Ground-state bootstrap of a double well coupled to a harmonic mode

On the whole of ℝ², with ħ = 1, H = ½(p_x² + p_y²) + V and
  V = 0.25(x² − 1)² + (y − x)².
Bound the ground energy E₀ on both sides.

Bounds, including derived ones, are rounded outwards (lower ones down, upper ones up). Widths and growth factors come from the printed numbers, and keep two significant digits.

Expanded, V = 0.25x⁴ + 0.5x² − 2xy + y² + 0.25. The ground state is invariant under (x, y) → (−x, −y). The partial derivatives of V are
  V_x = x³ + x − 2y
  V_y = −2x + 2y
Stationarity, ⟨[H, O]⟩ = 0, gives
  O = xp_x: ⟨p_x²⟩ = ⟨x⁴⟩ + ⟨x²⟩ − 2⟨xy⟩
  O = yp_y: ⟨p_y²⟩ = −2⟨xy⟩ + 2⟨y²⟩
  O = xp_y − yp_x: −⟨x³y⟩ − 2⟨x²⟩ + ⟨xy⟩ + 2⟨y²⟩ = 0
So E₀ = ⟨ε⟩, with ε = 0.75x⁴ + x² − 4xy + 2y² + 0.25.

Every state has ⟨O†O⟩ ≥ 0, and the ground state also has ⟨O†[H, O]⟩ ≥ 0, as O cannot lower its energy. For O = ∂_x + W, with a polynomial W, these are ⟨P⟩ ≥ 0 and ⟨N⟩ ≥ 0, where
  P = xV_x + W² − W_x, N = ½V_xx − 2WV_x + 0.5|∇W|², and likewise in the other variables.

From below:
  O = ∂_x + 1.1x − 0.87y: P₁ = x⁴ + 2.21x² − 3.914xy + 0.7569y² − 1.1
  O = ∂_y − 0.87x + 1.1y: P₂ = 0.7569x² − 3.914xy + 3.21y² − 1.1
  ε − 0.5P₁ − 0.5P₂ = 0.25x⁴ − 0.48345x² − 0.086xy + 0.01655y² + 1.35
This equals 0.99 + Σ vᵀGv, where the positive pivots of G's Gaussian elimination show that it is a sum of squares:
  v = (x², 1), G = [0.25, −0.298225; −0.298225, 0.36], pivots ≈ 0.25, 0.0042
  v = (y, x), G = [0.01655, −0.043; −0.043, 0.113], pivots ≈ 0.017, 0.0013
Hence E₀ ≥ 0.99.

Give weight 1 to x and weight 2 to y and each momentum. Both conditions, for all O up to a total weight, and stationarity, for products of two such O, form a semidefinite program in the moments. Its least and greatest ⟨H⟩ bound E₀, and its duals are checked exactly. The width between the bounds is relative to the zero-point energy, E₀ − min V ≈ 1.32.

constraints | free moments | lower | upper | width | seconds
⟨V⟩ with position moments only | 4 | 0 | none | — | 0.009
weight 2, without ⟨O†[H, O]⟩ ≥ 0 | 4 | 1.06 | none | — | 0.01
weight 2 (6 operators) | 4 | 1.06 | 1.45 | 0.30 | 0.02
weight 3 (10 operators) | 8 | 1.304 | 1.381 | 0.058 | 0.03
weight 4 (20 operators) | 13 | 1.31530 | 1.3165 | 9.1×10⁻⁴ | 0.06
weight 5 (30 operators) | 22 | 1.3154205 | 1.315434 | 1.0×10⁻⁵ | 0.1
weight 6 (50 operators) | 29 | 1.31542278 | 1.31542279 | 7.6×10⁻⁹ | 0.4

Trial states give E₀ ≤ 1.58 (Hartree product) and E₀ ≤ 1.31542279 (44 oscillator states a variable). The bootstrap's upper bound passes the first at weight 2.

With constraints left out at weight 4, each bound's distance from the opposite end of the best interval, [1.31542278, 1.31542279], grows by the factor in brackets:

restriction | lower | upper
momenta appear in no product | 1.297 (×150) | 1.45 (×120)
⟨O†O⟩ only without momenta | 0.82 (×4000) | 1.389 (×68)
⟨O†[H, O]⟩ ≥ 0 only to weight 3, stationarity kept | 1.304 (×93) | 1.381 (×61)
⟨O†O⟩ only to weight 3 | 1.3143 (×9.1) | 1.337 (×20)
no O of weight 4 acts on x | 1.3056 (×80) | 1.366 (×47)

The same constraints bound other means. The further columns are uncertified.

mean of | certified at weight 4 | a loose optimum at weight 2, without ⟨O†[H, O]⟩ ≥ 0 | Hartree product state
x² | [0.6118, 0.6159] | 1.121 | 0.38
y² | [0.7096, 0.7137] | 1.18 | 0.39
xy | [0.4159, 0.4201] | 0.90 | 0.032
x⁴ | [0.9314, 0.9374] | 1.257 | 0.40
p_x² | [0.7113, 0.7132] | 0.58 | 0.72

The loose optimum has ⟨x⁴⟩/⟨x²⟩² = 1.00, as if |x| took a single value, while the true ratio is in [2.455, 2.505]. The variance of y is at least 0.709, so the dipole sum rule makes its polarizability at least 4 × 0.709² ≥ 2.010. The harmonic approximation min V + ½Σω, with min V ≈ 0 and ω ≈ 0.87, 2.29, gives 1.58, which is provably too high.